A Landau-level droplet of five spin-polarized fermions at L = 17 with dipolar repulsion: bounds from smaller clusters

Five spin-polarized fermions in the plane are restricted to one Landau level, with orbitals of angular momentum 0, 1, 2, … and total angular momentum L = 17, which leaves 13 states. A pair of relative angular momentum m (odd) has the energy V_m = 2(2m − 3)!!/(2m)!!, which is 1/r³ in the lowest level, scaled. Bound the least interaction energy E.

Bounds are rounded outwards (lower ones down, upper ones up), the certificate's constant down, and the first term of each S(x) up. Gaps come from the printed numbers.

The energy is Σ V_m n_m, where n_m ≥ 0 is the mean number of pairs with that m, so conditions on the n_m bound it from below. The m of the 10 pairs sum to 5/2 times the part of L that isn't in the centre of mass, so Σ m n_m ≤ 5·17/2 = 42.5, a mean m ≤ 17/4. The optimum, on the convex hull of V_m, is n₃ = 3.75 and n₅ = 6.25, with V₃ = 1/8 and V₅ = 7/128, so E ≥ 3.75·(1/8) + 6.25·(7/128) → 0.81.

The guiding-centre structure factor at wave number √x is a mean square. Averaged over directions, that says S(x) = 2.5 exp(x/2) + Σ n_m L_m(x) ≥ 0, with Laguerre's L_m. With the first term rounded up, that optimum has S(0.8) ≈ 3.73 + 3.75·(−0.525) + 6.25·(−0.571) ≈ −1.8. Imposing it at 19 points up to x = 5 gives 1.46, at n₁ ≈ 0.507, n₃ ≈ 7.24, n₉ ≈ 2.25 and n₁₁ ≈ 0.00482 (rounded afterwards). The rounded certificate is V_m ≥ 0.971 − 0.1118 m + 0.7039 L_m(0.8) + 0.2114 L_m(1) for m = 1, 3, …, 17, so E ≥ 10·0.971 − 0.1118·42.5 − 0.7039·3.73 − 0.2114·4.13 ≥ 1.45. The unrounded certificate, which isn't printed, proves the stronger 1.46.

Clusters give another bound. Let e_k(M) be the least energy of k particles with angular momentum M. Any k of the five have the same energy per pair as the whole, and a mean internal M ≤ 17(k − 1)/4, so the lower convex hull of e_k over all M ≤ 17 bounds that energy. Only M near the mean are listed, but the hull also takes in the others, bounded by diagonalization or by the hull for k − 1.
k = 3, mean M ≤ 17/2: for M = 4 to 13, e₃ ≥ 2.3437, 1.7856, 0.8276, 0.8276, 0.8276, 0.252, 0.252, 0.2473, 0.1508, 0.1508. The one internal state at M = 6 has (9 V₁ + 30 V₃ + 9 V₅)/16. The hull rests on M = 6 and 9, so E ≥ (10/3)·[(1/6)·0.8276 + (5/6)·0.252] ≥ 1.15.
k = 4, mean M ≤ 51/4: for M = 8 to 17, e₄ ≥ 3.4774, 2.7323, 1.9465, 1.9465, 1.6846, 1.6846, 0.914, 0.914, 0.914, 0.914. The hull rests on M = 10 and 14, so E ≥ (10/6)·[(5/16)·1.9465 + (11/16)·0.914] ≥ 2.06.

From above, the best single configuration, in the orbitals 1, 2, 3, 4, 7, has n₁, n₃, …, n₁₅ ≈ 3.14, 2.72, 2.06, 1.24, 0.52, 0.32, 0, 0 and, from all its unrounded n_m, E ≤ 3.65. Diagonalization gives 2.56, 3.46, 1.32, 1.17, 0.88, 0.57, 0.05, 0 and E ≤ 3.13.
bound | largest matrix | E ≥ | gap/3.13 | time
pairs | 1 | 0.81 | 74% | –
pairs and S(x) | 1 | 1.46 | 53% | 3 ms
k = 3 | 14 | 1.15 | 63% | 10 ms
k = 4 | 27 | 2.06 | 34% | 10 ms

For L = 14 to 19, the best of these methods, rerun at each L, put E in [3.02, 3.93], [2.70, 3.36], [2.38, 3.36], [2.06, 3.13], [1.73, 2.52], [1.47, 2.52].